Inner projections for two particles on a sphere around a magnetic monopole, with inverse-quartic repulsion

Two charged particles on a sphere that is pierced evenly by five flux quanta have H = ½(π₁² + π₂²) + V, with V = 50/r⁴ along the chord r, for unit radius. The π are kinetic momenta, every Landau level is kept, and there is no Zeeman term. E is the lowest level with total angular momentum 0, whose states are spatially antisymmetric.

Bounds are rounded outwards (lower ones down, upper ones up). Gaps come from the printed numbers.

Write the state as f(r) times the free state in the lowest Landau level. On f, H = 5/2 + K + V, and means ⟨…⟩ have the weight r¹¹ on [0, 2]. Here Krᵏ = ¼k(k + 12) rᵏ − k(k + 10) rᵏ⁻², so Kr = −11/r + (13/4)r and Kr² = −24 + 7r². Its levels are 0, 7, 16, … ⟨Krᵏ⟩ = 0 and ⟨r⟩ = 24/13 give ⟨r⁻¹⟩ = 6/11, ⟨r²⟩ = 24/7, ⟨r³⟩ = 32/5, ⟨r⁴⟩ = 12, ⟨r⁵⟩ = 384/17, ⟨r⁶⟩ = 128/3, ⟨r⁷⟩ = 1536/19 and ⟨r⁸⟩ = 768/5.

Schwarz's inequality gives V ≥ |g⟩⟨g|/⟨g²/V⟩ for any g. Choosing g = (K − ε)f makes this weaker repulsion solvable: it lifts as many of K's levels above ε as the quadratic form G = ⟨fg⟩ + ⟨g²/V⟩ has negative directions. Try f = 1, with Kf = 0 and 1/V = r⁴/50:
⟨r⁴f²⟩ = ⟨r⁴⟩ = 12.
So G = (6/25)ε² − ε, negative from 0 to 4.167. Hence E − 5/2 ≥ 4.166.

At ε = 4.292, one level must be lifted:
f = 1 − 0.49r − 0.67r²
g = 5.39/r + 11.788 + 0.51058r − 1.81436r²
⟨fg⟩ ≈ ⟨5.39/r + 9.1469 − 8.87684r − 9.962504r² + 0.5469478r³ + 1.215621r⁴⟩ ≈ −20.37035
⟨g²/V⟩ ≈ ⟨0.581042r² + 2.541493r³ + 2.88922r⁴ − 0.1504273r⁵ − 0.8502932r⁶ − 0.03705504r⁷ + 0.06583804r⁸⟩ ≈ 20.36839.
G ≈ −0.00196 < 0, so E − 5/2 ≥ 4.292. Bazley's projection on 1, 2, 4, 8 and 16 of K's eigenfunctions gives 4.166, 4.29227, 4.292528, 4.292564363 and 4.292564368.

Building f from the first n of 1, r, r², …, with Rayleigh–Ritz in the same, encloses E − 5/2. Gaps are relative to V's shift of this level, about 4.29.
n | lower | upper | gap | time
2 | 4.2898 | 4.2966 | 0.16% | 10 ms
3 | 4.29239 | 4.29273 | 0.0079% | 10 ms
4 | 4.2925602 | 4.2925660 | 0.00014% | 10 ms
6 | 4.29256416 | 4.29256457 | 9.6×10⁻⁶% | 20 ms
8 | 4.2925643678 | 4.2925643726 | 1.1×10⁻⁷% | 30 ms
So, with Bazley's lower bound, 6.792564368 ≤ E ≤ 6.7925643726.